The Hartree–Fock weight in trans-HBOH, from energy moments

HBOH is a chain H–B–O–H′ with dihedral angle τ (0° is cis), with z pointing from B to O and H in the yz plane on the +y side. It has B–H = 1.21 Å, B–O = 1.33 Å, O–H′ = 0.97 Å, ∠HBO = 121°, ∠H′OB = 115° and τ = 180°. Ĥ is the Coulomb Hamiltonian of 7 electrons (8 more are frozen) in 8 orbitals: 5a′² 6a′² 1a″² 7a′¹ of Hartree–Fock (ROHF) in cc-pVDZ, and the 4 virtual combinations closest to the STO-3G space. Its rounded integrals define a finite-basis problem, not the continuum one. Energies are in mEh, with totals counted from E(ROHF) = −100.693 Eh. The spin-averaged Fock levels are 5a′ −614 (88% on O), 6a′ −555 (48% on H), 1a″ −552 (87% on O), 7a′ −92 (91% on B), 2a″ 265 (88% on B), 8a′ 496 (54% on H′), 9a′ 694 (50% on B) and 10a′ 769 (63% on B). Percentages are uncertified weights of orbitals on atoms and, below, of vectors in excitations i → a of the ROHF determinant (only the largest are listed).

ψ is the lowest of 1204 ²A′ states (in Cs), with energy E₀. Bound w = |⟨Φ|ψ⟩|², for the ROHF determinant Φ, from its Lanczos coefficients a_k (diagonal) and b_k, which encode its energy moments, and a sharp floor under the second level. Bounds are rounded outwards. Widths are taken from the printed bounds; other table entries, intermediate steps and diagnostics use unrounded values.

As exceptions, (V/D)², the share of the variance and the share of the slack come from the printed numbers.

The second ²A′ level (89% 6a′ → 7a′), rounded down, is β = 311. A verified Cholesky factorization of Ĥ − β plus a rank-one term proves that only ψ lies below it (this step needs the whole matrix, and is not timed below). So w is Φ's whole weight below 311. These are the heaviest excitations in ψ, each with the norm V and mean energy D of its part of ĤΦ, and the first-order weight (V/D)² (all uncertified):
excitation | coupling V | energy D | (V/D)² | weight in ψ
6a′² → 9a′² | 106 | 1701 | 0.0039 | 0.0040
1a″² → 2a″² | 74 | 1356 | 0.0030 | 0.0034
1a″ → 2a″ | 12 | 447 | 0.00072 | 0.0030
5a′ 1a″ → 7a′ 2a″ | 47 | 1362 | 0.0012 | 0.0016
6a′ 1a″ → 2a″ 10a′ | 57 | 1406 | 0.0016 | 0.0015

Their V² make up 48% of the variance, b₁² = 215.96². With a₁ = 0, Cantelli's inequality gives w ≥ 311²/(311² + 215.96²) ≈ 0.674. Next, a₂ = 1655.70, so the Ritz values are 827.85 ∓ √(827.85² + 215.96²) = −27.70 and 1683.40. As E₀ is below the first, averaging (Ĥ − 1683.40)² in Φ gives w ≤ (215.96² + 1683.40²)/1711.10² ≈ 0.984 (Gauss). For the other side, the pivots of the Lanczos matrix minus β start from d₁ = −311, with d₂ = 1655.70 − 311 + 215.96²/311 = 1494.7. Closing the chain with a* = β + b₂²/d₂ = 311 + 592.83²/1494.7 = 546.1 makes β an eigenvalue, with the levels −42.4, 311 and 1933.2 (Gauss–Radau) and the lowest eigenvector (1, −0.1962, 0.1976). No spectrum with these moments has less weight below β (Chebyshev–Markov–Stieltjes), so w ≥ 1/(1 + 0.1962² + 0.1976²) ≈ 0.928.

Repeating this for 10 steps (13 ms to find a_k and b_k), the lowest levels also enclose E₀ (Lehmann, Ritz). The last column uses the uncertified w = 0.97417:
k | a_k | b_k | d_k | a* | E₀ ≥ | E₀ ≤ | w ≥ | w ≤ | width/(1 − w)
1 | 0 | 216 | −311 | 161 | −150.0 | 0 | 0.674 | 1 | 13
2 | 1656 | 593 | 1495 | 546 | −42.4 | −27.7 | 0.928 | 0.984 | 2.2
3 | 2569 | 1352 | 2022 | 1215 | −33.8 | −30.0 | 0.962 | 0.980 | 0.70
4 | 2941 | 1650 | 1726 | 1888 | −32.4 | −30.8 | 0.9695 | 0.9779 | 0.33
5 | 3500 | 1635 | 1612 | 1968 | −31.94 | −31.33 | 0.9719 | 0.9761 | 0.16
6 | 3743 | 1693 | 1775 | 1927 | −31.78 | −31.52 | 0.9730 | 0.9751 | 0.081
7 | 3889 | 1668 | 1962 | 1730 | −31.699 | −31.603 | 0.97362 | 0.97453 | 0.035
8 | 3762 | 1660 | 2033 | 1667 | −31.666 | −31.629 | 0.97393 | 0.97432 | 0.015
9 | 3710 | 1626 | 2043 | 1605 | −31.653 | −31.639 | 0.97407 | 0.97424 | 0.0066
10 | 3465 | 1629 | 1860 | 1738 | −31.6478 | −31.6425 | 0.974128 | 0.974195 | 0.0026

At k = 3, 68% of the slack is in the lower bound, whose spectrum puts 0.022 at 311. The true second level has 9.6×10⁻⁵, and the heaviest excited levels have 0.0018 at 382 (49% 7a′ → 8a′), 0.0019 at 398 (48% 1a″ → 2a″) and 0.0020 at 461 (79% 1a″ → 2a″), uncertified. Lowering β to 140 or 37 would leave w ≥ 0.923 or 0.728. Knowing E₀ = −31.64 would give Eckart's w ≥ 311/342.64 ≈ 0.907, and Gordon's w ≤ 1/(1 + (31.64/215.96)²) ≈ 0.979, and then [0.9681, 0.9764] at k = 2, [0.9724, 0.9750] at k = 3 and [0.9734, 0.9745] at k = 4.

Varying B–O, with new orbitals each time:
B–O | b₁ | a₂ | b₂ | β | w ≥ (Cantelli) | w at k = 2 | w later | heaviest excitation
1.20 Å | 222 | 1731 | 631 | 307 | 0.656 | [0.922, 0.985] | [0.9734, 0.9773] at k = 5 | 0.42% 1a″² → 2a″²
1.33 Å | 216 | 1656 | 593 | 311 | 0.674 | [0.928, 0.984] | [0.9719, 0.9761] at k = 5 | 0.40% 6a′² → 9a′²
1.60 Å | 209 | 1566 | 589 | 249 | 0.585 | [0.902, 0.984] | [0.9655, 0.9682] at k = 7 | 0.56% 1a″ → 2a″
1.80 Å | 217 | 1526 | 618 | 176 | 0.397 | [0.826, 0.981] | [0.9529, 0.9559] at k = 9 | 0.89% 1a″ → 2a″
2.10 Å | 232 | 1366 | 623 | 77 | 0.099 | [0.536, 0.974] | [0.9211, 0.9250] at k = 13 | 1.5% 6a′² → 8a′²